Critical couplings of the well sech⁴(r) in two dimensions, from Birman–Schwinger traces

In the continuum in two dimensions, H = −∇² − g v(r) (ħ = 1, mass ½), with v(r) = sech⁴(r). Bound states with |m| = 1 appear at couplings g₁ < g₂ < …. Bound the first two from the sums Tₙ = Σⱼ gⱼ⁻ⁿ, then repeat for |m| = 2 and for |m| = 3.

Bounds are rounded outwards (lower ones down, upper ones up). Percentages come from the printed numbers.

At zero energy the radial function is r f, with f″ + 3f′/r = −g v f and f(0) = 1. It decays when the Jost function D(g) = f(∞) vanishes. Expanding f = Σ(−g)ⁿfₙ gives f₀ = 1 and fₙ₊₁(r) = ∫₀^r s v(s) [1 − (s/r)²] fₙ(s) ds/2, and these nested integrals were enclosed with piecewise Taylor polynomials in 0.3 s. With D = Σ(−g)ⁿdₙ:

d₁ = ∫ r v dr/2 ≈ 0.1477157
d₂ ≈ 0.006895841, d₃ ≈ 0.0001566884, d₄ ≈ 2.101536×10⁻⁶, d₅ ≈ 1.858455×10⁻⁸, d₆ ≈ 1.164598×10⁻¹⁰

Decimals are shown rounded, and later steps use unrounded values. D is the determinant Π(1 − g/gⱼ) of a positive kernel, so T₁ = d₁, T₂ = d₁T₁ − 2d₂, and so on by Newton's identities:

T₂ ≈ 0.021819936 − 0.013791682 ≈ 0.008028254
T₃ ≈ 0.0011858994 − 0.0010186241 + 0.0004700652 ≈ 0.0006373405
T₄ ≈ 0.00009414522 − 0.00005536156 + 0.00002314534 − 8.406146×10⁻⁶ ≈ 0.00005352285
T₅ ≈ 4.551595×10⁻⁶, T₆ ≈ 3.882958×10⁻⁷

Positivity means Tₙ^(−1/n) < g₁ < Tₙ₋₁/Tₙ. By Bonferroni's inequalities, the first zero of D cut off at order n is a lower bound for odd n and an upper one for even n. A validated node count gives 11.708564 < g₁ < 11.708565, and brackets give each printed bound's relative error, from the middle of that interval.

n | Tₙ^(−1/n) | Tₙ₋₁/Tₙ | zero at order n
1 | 6.7 (43%) | none | 6.7 (43%)
2 | 11.16 (4.7%) | 18.4 (57%) | none
3 | 11.620 (0.76%) | 12.60 (7.6%) | 11.01 (6.0%)
4 | 11.691 (0.15%) | 11.91 (1.7%) | 11.82 (0.95%)
5 | 11.7048 (0.032%) | 11.760 (0.44%) | 11.7012 (0.063%)
6 | 11.70773 (0.0071%) | 11.722 (0.11%) | 11.70898 (0.0035%)

Four traces also define a 2×2 Ritz problem, (T₁ − gT₂)(T₃ − gT₄) = (T₂ − gT₃)², or g² − 118.7392g + 1263.928 = 0. Its roots G₁ ≈ 11.8215 and G₂ ≈ 106.92 give g₁ ≤ 11.83, 1.7 times closer than T₃/T₄, and g₂ ≤ 107.0. Taking G₂⁻⁴ ≈ 7.65×10⁻⁹ out of T₄ raises that trace's bound from 11.69136 to g₁ ≥ 11.69178, which removes 2.4% of its error. Taking G₁⁻² ≈ 0.0071557 out of T₂ gives g₂ ≥ 33.8, which is 21% below the node count's g₂ ≈ 42.766.

For |m| = 2, the kernel is [1 − (s/r)⁴]/4:
d₁ = ∫ r v dr/4 ≈ 0.07385786
d₂ ≈ 0.002146048, d₃ ≈ 0.00003412329, d₄ ≈ 3.443238×10⁻⁷
T₂ ≈ 0.005454984 − 0.004292097 ≈ 0.001162887
T₃ ≈ 0.00008588836 − 0.00015850255 + 0.00010236987 ≈ 0.00002975568
T₄ ≈ 2.1976908×10⁻⁶ − 2.4956122×10⁻⁶ + 2.5202732×10⁻⁶ − 1.3772951×10⁻⁶ ≈ 8.450567×10⁻⁷
Then g² − 285.8180g + 8687.962 = 0, so 32.98 ≤ g₁ ≤ 34.6 and, from T₃, 56.4 ≤ g₂ ≤ 252.

For |m| = 3, the kernel is [1 − (s/r)⁶]/6:
d₁ = ∫ r v dr/6 ≈ 0.04923858
d₂ ≈ 0.001032830, d₃ ≈ 0.00001253752, d₄ ≈ 1.006157×10⁻⁷
T₂ ≈ 0.0024244373 − 0.0020656609 ≈ 0.0003587764
T₃ ≈ 0.000017665638 − 0.000050855101 + 0.000037612575 ≈ 4.423112×10⁻⁶
T₄ ≈ 2.17787738×10⁻⁷ − 3.70555186×10⁻⁷ + 6.17329873×10⁻⁷ − 4.02462716×10⁻⁷ ≈ 6.209971×10⁻⁸
Then g² − 541.5313g + 32793.67 = 0, so 63.3 ≤ g₁ ≤ 69.5 and, from T₃, 88 ≤ g₂ ≤ 473.

In these two cases node counts give g₁ ≈ 33.291 and 64.792, and g₂ ≈ 77.433 and 121.96, so g₂/g₁ goes from 3.65 to 2.33 and 1.88. Bargmann's 1/T₁ now falls short of g₁ by 59% and 69%, and T₂^(−1/2) by 12% and 19%. These intervals don't order the second |m| = 1 level and the first |m| = 3 level, which the node count puts at g ≈ 42.766 and 64.792.